Borromean windows of ABCD and its parts, in soft-core wells

Particles move in the three-dimensional continuum at zero total momentum, with H = Σkᵢpᵢ² + gΣxᵢⱼ v(rᵢⱼ), p = −i∇ and v(r) = 1.5 exp(−(r/0.7)²) − exp(−r²). Here k = ħ²/2m is 1/4 for A, 1/2 for B, 1/5 for C and 1 for D, and x is 1 for AB, 0.6 for AC, 1.7 for AD, 0.93 for BC, 2 for BD and 0 for CD. For ABC, ABD, ACD, BCD and ABCD, numbered as written, bound the critical g above which H has negative spectrum. Which can be bound while none of their parts is?

Bounds are rounded outwards (lower ones down, upper ones up), which can only narrow a proved window. The table's ratios come from the printed bounds, and are also rounded outwards.

Counting nodes at zero energy shows that p² + gv first binds at g₀ ∈ [7.2314, 7.2315]. So a pair binds at g₀(kᵢ + kⱼ)/x, which is in [5.423, 5.424] for AB, [5.423, 5.424] for AC, [5.317, 5.318] for AD, [5.442, 5.444] for BC and [5.423, 5.424] for BD.
If the kinetic energy T is at least Σaᵢⱼpᵢⱼ², with each pᵢⱼ conjugate to rᵢⱼ, then H ≥ 0 for g ≤ g₀ min(a/x). The naive shares (kᵢ + kⱼ)/(number of bodies − 1) drop each pair's overall motion, and Hall and Post's (kᵢ + kⱼ)(mᵢ + mⱼ)/Σm do not. Better still, take a simplex with squared edges Dᵢⱼ, put (Dⱼₗ − Dᵢₗ)/2Dᵢⱼ of each spectator's pₗ into pᵢⱼ, match T whenever pᵢ = −pⱼ and the rest vanish, and tune D until a is nearly proportional to x. Shares and their equations are exact rationals, used unrounded, and decimals of a/x are rounded down. In the other direction, a trial state has negative energy above g = ⟨T⟩/⟨−Σxv⟩.

ABC. For AB, AC and BC, the naive a/x = (3/8, 3/8, 0.3763) gives 2.711, and Hall and Post's (9/22, 27/44, 0.4789) gives 2.958. Edges D₁₂ = 28, D₁₃ = 22 and D₂₃ = 27 give p₁₂ = (p₁ − p₂)/2 + (5/56)p₃, p₁₃ = (p₁ − p₃)/2 − (1/44)p₂ and p₂₃ = (p₂ − p₃)/2 − (1/9)p₁. Matching needs
a₁₂ + 0.2732 a₁₃ + 0.3735 a₂₃ ≈ 0.75
0.1687 a₁₂ + a₁₃ + 0.1512 a₂₃ ≈ 0.45
0.3473 a₁₂ + 0.2278 a₁₃ + a₂₃ ≈ 0.7
so T ≈ 0.4973 p₁₂² + 0.2966 p₁₃² + 0.4598 p₂₃². Now a/x ≥ (0.4972, 0.4943, 0.4943), and nothing binds up to 3.574.

ABD. For AB, AD and BD, the naive a/x = (3/8, 0.3676, 3/8) gives 2.658, and Hall and Post's (9/14, 0.5252, 9/28) gives only 2.324. Edges D₁₂ = 25, D₁₃ = 31 and D₂₃ = 35 give p₁₂ = (p₁ − p₂)/2 + (2/25)p₃, p₁₃ = (p₁ − p₃)/2 + (5/31)p₂ and p₂₃ = (p₂ − p₃)/2 + (3/35)p₁. Matching needs
a₁₂ + 0.1147 a₁₃ + 0.1716 a₂₃ ≈ 0.75
0.1764 a₁₂ + a₁₃ + 0.3431 a₂₃ ≈ 1.25
0.3364 a₁₂ + 0.4373 a₁₃ + a₂₃ ≈ 1.5
so T ≈ 0.4878 p₁₂² + 0.8302 p₁₃² + 0.9729 p₂₃². Now a/x ≥ (0.4877, 0.4883, 0.4864), and nothing binds up to 3.517.

ACD. For AC and AD, the naive a/x = (3/8, 0.3676) gives 2.658, and Hall and Post's (27/40, 0.3676) gives 2.658. Edges D₁₂ = 25, D₁₃ = 50 and D₂₃ = 63 give p₁₂ = (p₁ − p₂)/2 + (13/50)p₃, p₁₃ = (p₁ − p₃)/2 + (19/50)p₂ and p₂₃ = (p₂ − p₃)/2 + (25/126)p₁. Matching needs
a₁₂ + 0.0144 a₁₃ + 0.0910 a₂₃ ≈ 0.45
0.0576 a₁₂ + a₁₃ + 0.4878 a₂₃ ≈ 1.25
0.5776 a₁₂ + 0.7744 a₁₃ + a₂₃ = 1.2
so T ≈ 0.4321 p₁₂² + 1.224 p₁₃² + 0.002693 p₂₃². Now a/x ≥ (0.7202, 0.7198), and nothing binds up to 5.205.

BCD. For BC and BD, the naive a/x = (0.3763, 3/8) gives 2.711, and Hall and Post's (0.6586, 9/32) gives only 2.033. Edges D₁₂ = 16, D₁₃ = 33 and D₂₃ = 37 give p₁₂ = (p₁ − p₂)/2 + (1/8)p₃, p₁₃ = (p₁ − p₃)/2 + (7/22)p₂ and p₂₃ = (p₂ − p₃)/2 + (17/74)p₁. Matching needs
a₁₂ + 0.0331 a₁₃ + 0.0730 a₂₃ ≈ 0.7
(9/64) a₁₂ + a₁₃ + 0.5325 a₂₃ ≈ 1.5
(25/64) a₁₂ + 0.6694 a₁₃ + a₂₃ ≈ 1.2
so T ≈ 0.6533 p₁₂² + 1.406 p₁₃² + 0.003393 p₂₃². Now a/x ≥ (0.7024, 0.7031), and nothing binds up to 5.079.

ABCD. For AB, AC, AD, BC and BD, the naive a/x = (1/4, 1/4, 0.2450, 0.2508, 1/4) gives 1.771, and Hall and Post's (3/8, 9/16, 0.3063, 0.4390, 3/16) gives only 1.355. Edges D₁₂ = 96, D₁₃ = 87, D₁₄ = 155, D₂₃ = 104, D₂₄ = 170 and D₃₄ = 183 give p₁₂ = (p₁ − p₂)/2 + (17/192)p₃ + (5/64)p₄, p₁₃ = (p₁ − p₃)/2 + (4/87)p₂ + (14/87)p₄, p₁₄ = (p₁ − p₄)/2 + (37/155)p₂ + (48/155)p₃, p₂₃ = (p₂ − p₃)/2 − (9/208)p₁ + (1/16)p₄, p₂₄ = (p₂ − p₄)/2 + (59/340)p₁ + (79/340)p₃ and p₃₄ = (p₃ − p₄)/2 + (34/183)p₁ + (11/61)p₂. Matching needs
a₁₂ + 0.2061 a₁₃ + 0.0683 a₁₄ + 0.2951 a₂₃ + 0.1066 a₂₄ + (3.0×10⁻⁵) a₃₄ ≈ 0.75
0.1693 a₁₂ + a₁₃ + 0.0362 a₁₄ + 0.2086 a₂₃ + 0.0035 a₂₄ + 0.0987 a₃₄ ≈ 0.45
0.1780 a₁₂ + 0.1150 a₁₃ + a₁₄ + 0.0112 a₂₃ + 0.4536 a₂₄ + 0.4703 a₃₄ ≈ 1.25
0.3464 a₁₂ + 0.2981 a₁₃ + 0.0050 a₁₄ + a₂₃ + 0.0716 a₂₄ + 0.1022 a₃₄ ≈ 0.7
0.3342 a₁₂ + 0.0132 a₁₃ + 0.5457 a₁₄ + 0.1914 a₂₃ + a₂₄ + 0.4628 a₃₄ ≈ 1.5
0.00011 a₁₂ + 0.4368 a₁₃ + 0.6556 a₁₄ + 0.3164 a₂₃ + 0.5363 a₂₄ + a₃₄ ≈ 1.2
so T ≈ 0.4334 p₁₂² + 0.2615 p₁₃² + 0.7425 p₁₄² + 0.4055 p₂₃² + 0.8661 p₂₄² + 0.006146 p₃₄². Now a/x ≥ (0.4334, 0.4358, 0.4367, 0.4360, 0.4330), and nothing binds up to 3.131.

Sums of correlated Gaussians (their number and time in brackets) give upper bounds. A cluster also has negative spectrum once any part of it does, which gives the better upper bound 5.318 for ACD (from AD) and 5.424 for BCD (from BD). The last column is the critical g relative to the g at which one of the cluster's pairs first binds, so it is at most 1.
cluster | critical g ≥ | ≤, small basis | ≤, large basis | ratio
ABC | 3.574 | 4.411 (8, 0.1 s) | 4.287 (32, 0.9 s) | [0.658, 0.791]
ABD | 3.517 | 4.342 (8, 0.1 s) | 4.222 (32, 0.6 s) | [0.661, 0.795]
ACD | 5.205 | 5.371 (8, 0.2 s) | 5.323 (32, 1.2 s) | [0.978, 1.000]
BCD | 5.079 | 5.479 (8, 0.2 s) | 5.429 (32, 1.2 s) | [0.936, 1.000]
ABCD | 3.131 | 4.036 (10, 0.3 s) | 3.902 (48, 4.7 s) | [0.588, 0.734]
ABC is bound with no bound part for 4.287 < g ≤ 5.423. ABD is bound with no bound part for 4.222 < g ≤ 5.317. For ACD no window below the pair's 5.317 is proved. For BCD no window below the pair's 5.423 is proved. ABCD has negative spectrum before any pair does, but ABD is only excluded up to 3.517, so which of them binds first is undecided.